¹⁹F in the d5/2–s1/2 shell model with pairing and quadrupole forces

¹⁹F is modelled as one proton and two neutrons outside an inert ¹⁶O core, in the finite basis of the orbits 0d5/2 and 1s1/2 at ε = 0 and 0.9 MeV. They interact only through isovector pairing of time-reversed states, with G = 0.5 MeV (so that a J = 0 pair in one orbit gains (j + ½)G), and the force −0.4 MeV·(r₁r₂/b²)² P₂(cos θ₁₂) between distinct nucleons, for oscillator orbitals of length b. Bound the ground-state energy E, the lowest of 34 levels.

Bounds are rounded outwards (lower ones down, upper ones up). Gaps come from the printed numbers.

Diagonal elements of the interaction V, in MeV:
d5/2–d5/2, J = 0…5: −2.62, −0.74, −0.11, 0.46, 0.56, −0.40
d5/2–s1/2, J = 2, 3: 0.16, −0.80 (T = 0) and −0.16, 0.80 (T = 1)
s1/2–s1/2, J = 0, 1: −0.50, 0
Between J = 0 pairs in d5/2, s1/2, V ≈ [−2.62, −2.25; −2.25, −0.50].

Average over all determinants of protons (d5/2)¹, neutrons (d5/2)². Pair counts times means of the unrounded V, isospin 0 then 1, are (7/6)·(−0.160) + (11/6)·0.124 for d5/2–d5/2. With Σε = 0, this centroid gives E ≤ 0.05.

H is the sum over 3 pairs of V + (ε₁ + ε₂)/2, whose lowest eigenvalues, with their (J, T), are at least −3.822 (0, 1), −1.188 (3, 0), −1.170 (1, 0) and −0.739 (2, 1). So E ≥ 3·(−3.822) ≥ −11.47.

Minimizing ⟨H⟩ over two-body density matrices that obey necessary conditions gives a lower bound. Coupled to good angular momentum, the matrix has 16 entries, with ⟨T²⟩ ≥ 3/4. D, Q and G require ⟨O†O⟩ ≥ 0 for O = aa, a†a† and a†a, and T1 and T2 require ⟨O†O + OO†⟩ ≥ 0 for a†a†a† and a†a†a, in blocks labelled by the rank and isospin of O. Where a row's optimum clearly violates a block not yet imposed, one is named.
conditions | blocks, largest size | E ≥ | gap | violated eigenvalue | time
D | 8, 2 | −11.47 | 128% | G(1, 0): −0.19 | 10 ms
DQ | 16, 2 | −11.47 | 128% | G(1, 0): −0.19 | 20 ms
DG | 20, 3 | −7.22 | 44% | T2(3/2, 1/2): −0.015 | 30 ms
DQG | 28, 3 | −7.22 | 44% | T2(3/2, 1/2): −0.015 | 30 ms
+T1 | 40, 6 | −7.22 | 44% | T2(3/2, 1/2): −0.015 | 50 ms
+T2 | 55, 18 | −7.02 | 40% | – | 0.1 s
From above, Hartree–Fock (50 ms) gives −2.97 and diagonalization (34 states, 6 ms) gives −5.00. So −7.02 ≤ E ≤ −5.00 MeV, with the lower bound from the +T2 row, whose own certificate isn't printed. Gaps to that upper bound are shares of 5.05 MeV, the trial state's gain below the centroid.

In the trial state, the DQG certificate's squares make up its gap of 2.22 MeV (G 79%, D 21%). Of its 12 G blocks, these matter most. Listed, from unrounded values, are the lowest eigenvalue at the DQ optimum, the MeV lost if the block is dropped, its squares' value in the trial state, and the main transitions in its leading square.
block | eigenvalue | loss | value | transitions
(1, 0) | −0.19 | 0.48 | 0.52 | 69% d5/2→d5/2, 31% s1/2→s1/2
(2, 0) | −0.18 | 0.069 | 0.22 | 55% s1/2→d5/2, 45% d5/2→s1/2
(3, 0) | −0.19 | 0.057 | 0.60 | 37% s1/2→d5/2, 34% d5/2→d5/2, 29% d5/2→s1/2
(5, 0) | −0.19 | 0.041 | 0.42 | 100% d5/2→d5/2

The orbits' occupations (uncertified), and the number of pairs in the fullest J = 0 isotriplet, with I the total spin:
optimum | d5/2 | s1/2 | pairs | ⟨I²⟩
DQ | 2.34 | 0.66 | 3.00 | −20.9
DQG | 2.38 | 0.62 | 1.60 | 0.9
+T1 | 2.38 | 0.62 | 1.60 | 0.9
+T2 | 2.37 | 0.63 | 1.54 | 0.2
Hartree–Fock | 2.36 | 0.64 | 0.38 | 14.0
diagonalization | 2.53 | 0.47 | 1.00 | 8.8
The +T2 optimum is still no state, as an odd number of nucleons has ⟨I²⟩ ≥ 3/4.

Neighbouring nuclei, with the same H, have these two lower bounds and upper bound:
nucleus | DQG | +T2, proton number fixed exactly | E ≤
¹⁸F | −3.65 | −3.65 | −3.64
¹⁹F | −7.22 | −5.61 | −5.00
²⁰F | −9.31 | −6.25 | −4.33
²¹F | −9.65 | −5.79 | −5.07
For ¹⁹F itself, fixing the proton number sharpens the result to E ≥ −5.61 MeV. Removing a neutron from ¹⁹F changes E by 1.35 to 1.97 MeV. E(¹⁸F) + E(²⁰F) − 2E(¹⁹F) is between 0.10 and 3.25, so ¹⁹F lies below its neighbours' mean.